The hyperfine ground state of an organic triplet with 9 nuclei

A spin 1, S₁, has H = Σ A S₁·I (model values, MHz) with 1 × ¹H (I = 1/2, A = 60), 1 × ¹H (I = 1/2, A = 50), 1 × ¹H (I = 1/2, A = 40), 4 × ¹H (I = 1/2, A = 1) and 2 × ¹³C (I = 1/2, A = −3). Bound the lowest energy E₀.

Bounds are rounded outwards (lower ones down, upper ones up), term by term in the sums for δ. Errors come from the printed bounds.

E₀ is at least the sum of the minima of H's parts, and for spins a ≤ b a dot product lies between −a(b+1) and ab. Nucleus by nucleus, E₀ ≥ −60×(1/2)×(1 + 1) − 50×(1/2)×(1 + 1) − 40×(1/2)×(1 + 1) − 4×1×(1/2)×(1 + 1) − 2×3×1×(1/2) = −157.

Call the groups' total spins S₂ to S₆. A star of bonds has no sign problem, so by Perron–Frobenius the ground state has each at its largest size, K = 1/2 for S₂, 1/2 for S₃, 1/2 for S₄, 4×1/2 = 2 for S₅ and 2×1/2 = 1 for S₆. Lieb–Mattis gives its total spin, S = |1/2 + 1/2 + 1/2 + 2 − 1 − 1| = 3/2. The collinear state gives E₀ ≤ −1×(60×1/2 + 50×1/2 + 40×1/2 + 1×2 + 3×1) = −80, and group by group E₀ ≥ −60×(1/2)×(1 + 1) − 50×(1/2)×(1 + 1) − 40×(1/2)×(1 + 1) − 1×1×(2 + 1) − 3×1×1 = −156.

Slice the couplings into nested layers, each with one coupling to a sum of spins S(…):
  10 S₁·S₂ ≥ −10×(1/2)×(1 + 1) = −10
  10 S₁·S(2,3) ≥ −10×1×(1 + 1) = −20
  39 S₁·S(2,3,4) ≥ −39×1×(3/2 + 1) = −97.5
  S₁·S(2,3,4,5) ≥ −1×1×(7/2 + 1) = −4.5
  −3 S₁·S₆ ≥ −3×1×1 = −3
So E₀ ≥ −135.

The negative couplings give at least −3, and the positive ones can be treated better. Split S₁ into 2 spins 1/2, and minimize each alone. For spin 1/2 and A > 0 the ground state has every group up and the central spin down, mixed with single flip-flops. Its energy is −ΣAK/2 − δ, where the secular equation reads δ = Σ A²K/(2ΣAK + 2δ − A). Here 2ΣAK = 154 and A²K = 60²×1/2 = 1800, 50²×1/2 = 1250, 40²×1/2 = 800, 1²×2 = 2. The right side falls with δ, so upper and lower bounds alternate, starting from half the largest A:
  δ ≤ 30 gives δ ≥ 1800/154 + 1250/164 + 800/174 + 2/213 ≥ 11.68 + 7.62 + 4.59 + 0.009 = 23.899
  δ ≥ 23.899 gives δ ≤ 1800/141.798 + 1250/151.798 + 800/161.798 + 2/200.798 ≤ 12.7 + 8.24 + 4.95 + 0.01 = 25.9
  δ ≤ 25.9 gives δ ≥ 1800/145.8 + 1250/155.8 + 800/165.8 + 2/204.8 ≥ 12.345 + 8.023 + 4.825 + 0.009 = 25.202
  δ ≥ 25.202 gives δ ≤ 1800/144.404 + 1250/154.404 + 800/164.404 + 2/203.404 ≤ 12.466 + 8.096 + 4.867 + 0.01 = 25.439
So E₀ ≥ −3 − 2×(154/4 + 25.439) = −130.878.

From above, couple spins of sizes a and b to c (a ⊗ b → c), step by step. In a coupled state Sᵢ acts as gᵢS(X) (projection theorem), with g = 1 at first. Joining X to Y adds the energy G times the product S(X)·S(Y), where G = Σ A gᵢgⱼ over the bonds between them:
  Align S(2,3,4) to 3/2: g = 1/3.
  S₁ with S(2,3,4), 1 ⊗ 3/2 → 1/2: product (0.75 − 2 − 3.75)/2 = −2.5, G = 60×(1/3) + 50×(1/3) + 40×(1/3) = 50, energy −125; g scales by (2 − 2.5)/0.75 = −2/3 and 5/3.
  S(1,2,3,4) with S₆, 1/2 ⊗ 1 → 1/2: product (0.75 − 0.75 − 2)/2 = −1, G = −3×(−2/3) = 2, energy −2; g scales by (0.75 − 1)/0.75 = −1/3 and 4/3.
  S(1,2,3,4,6) with S₅, 1/2 ⊗ 2 → 3/2: product (3.75 − 0.75 − 6)/2 = −1.5, G = 1×(2/9) = 2/9, energy −1/3.
So E₀ ≤ −125 − 2 − 1/3 = −382/3, with S = 3/2.

Diagonalizing 54 states certifies −128.48 ≤ E₀ ≤ −128.47 MHz. Measured from the upper end, and relative to the 48.47 that it gains below the collinear state, the errors are 59% for nuclei, 57% for groups, 13% for layers, 5.0% for δ and 2.3% for the coupled state. At total Sᶻ = 3/2, ⟨Sᶻ⟩ ≈ −0.200 for S₁, 0.124 for S₂, 0.142 for S₃, 0.173 for S₄, 1.781 for S₅ and −0.519 for S₆, which add up to it apart from rounding.